Orientation of AgCN in 4 kV/cm and 200 GW/cm²

Treat AgCN as a rigid linear rotor with B = 3.235 GHz. A static field of 4 kV/cm acts on its dipole of 7.39 D, and a nonresonant laser of 200 GW/cm², polarized along that field, acts on its polarizability anisotropy of 4.1 Å³ (B3LYP/def2-TZVPPD). The coupling is 0.5034 GHz per D·kV/cm and 0.3163 GHz per Å³·GW/cm². In units of B, rounded, with constants dropped and nuclear spin ignored,

H = J² − 4.6 cos θ − 80.2 cos²θ,

where θ is the angle between axis and field. The angular momentum J has projection M = 0 on the field. Bound the lowest energy E in this sector, and its ⟨cos θ⟩. All claims are about this model, not about experiment.

Bounds, including derived ones and the tabulated min U and max U, are rounded outwards (lower ones down, upper ones up). Slacks come from the printed numbers.

Put c = cos θ and write the state's θ dependence as f(c). Then H takes f to −(1 − c²)f″ + 2cf′ + (−4.6c − 80.2c²)f. Dropping the derivatives gives E ≥ −84.80, from c = 1. The field-free state f = 1 has ⟨c⟩ = 0 and ⟨c²⟩ = 1/3, so E ≤ −26.73.

For f = exp(∫W dc) the local energy is

U = −4.6c − 80.2c² + 2cW − (1 − c²)(W′ + W²),

and Barta's inequalities put E between its least and greatest values on [−1, 1]. The least is concave in W, so finding a good polynomial W is a convex problem.

W = 2.3 gives U = −5.29 − 74.91c², with minima −80.2 at c = ±1.

W = 2.4 + 6.2c gives U = −11.96 − 29.56c − 94.28c² + 29.76c³ + 38.44c⁴, with minima −68.000 at c = −1 and −68.322 at c = 0.94.

W = 5.4067 + 6.2565c − 3.107c² gives U ≈ −35.4889 − 55.22664c − 37.74465c² + 94.10393c³ − 4.10689c⁴ − 38.87789c⁵ + 9.65345c⁶, with minima −67.6864 at c = −1, −67.6866 at c = 0.89 and −67.6876 at c = 1.

In the table, Ritz's upper bound uses a polynomial f of one degree more than W. Degree 25 gives E ≤ −67.64946172, which is 40.9 below the field-free state's energy. Slack is the distance from min U up to that bound, relative to 40.9. The moments are those of the dual optimum, an uncertified distribution on the lowest points of U.

degree of W | min U | slack | max U | Ritz | ⟨c⟩ | ⟨c²⟩ | time
0 | −81 | 33% | −5 | −46 | 0.000 | 1.000 | 30 ms
1 | −68.33 | 1.7% | −9 | −56 | 0.889 | 0.892 | 50 ms
2 | −67.688 | 0.094% | −24 | −62.5 | 0.938 | 0.890 | 80 ms
3 | −67.6518 | 0.0057% | −36 | −65.4 | 0.941 | 0.890 | 100 ms
5 | −67.649481 | 4.7×10⁻⁵% | −51 | −67.41 | 0.942 | 0.890 | 200 ms
7 | −67.64946217 | 1.1×10⁻⁶% | −56 | −67.637 | 0.942 | 0.890 | 400 ms

The state of degree 25 has ⟨c⟩ = 0.942 and ⟨c²⟩ = 0.890. Altogether −67.64946217 ≤ E ≤ −67.64946172, or about −218.8 GHz for AgCN. Barta's lower bound is closer than Ritz's upper one in every row. The constant W = 4.6/2 would make U flat, and the bound exact, if the cos²θ coupling were W² ≈ 5.29 in place of 80.2.

E is concave in the coupling x = 4.6 of cos θ, with slope −⟨cos θ⟩. Lower bounds on either side (each from its own W), with the Ritz bound at x (rounded up), therefore enclose the slope. W of degree 0 gives E ≥ −88 at x = −25.4 and E ≥ −97 at 34.6, so (−88 + 67)/30 ≤ ⟨cos θ⟩ ≤ (−67 + 97)/30, or −0.7 ≤ ⟨cos θ⟩ ≤ 1.0 (one side is trivial). W of degree 1 gives E ≥ −65.7 at x = 1.6 and E ≥ −71 at 7.6, so (−65.7 + 67.6)/3 ≤ ⟨cos θ⟩ ≤ (−67.6 + 71)/3, or 0.63 ≤ ⟨cos θ⟩ ≤ 1.14 (one side is trivial). W of degree 7 gives E ≥ −67.5553111 at x = 4.5 and E ≥ −67.7436154 at 4.7, so (−67.5553111 + 67.6494617)/0.1 ≤ ⟨cos θ⟩ ≤ (−67.6494617 + 67.7436154)/0.1, or 0.941506 ≤ ⟨cos θ⟩ ≤ 0.941537. The mean dipole of AgCN along the field is between 6.95772 and 6.95796 D.

Gaps and ratios use the printed bounds unless stated. Intermediate decimals and uncertified values are each rounded from full precision. The final lower bound is the table's at degree 7.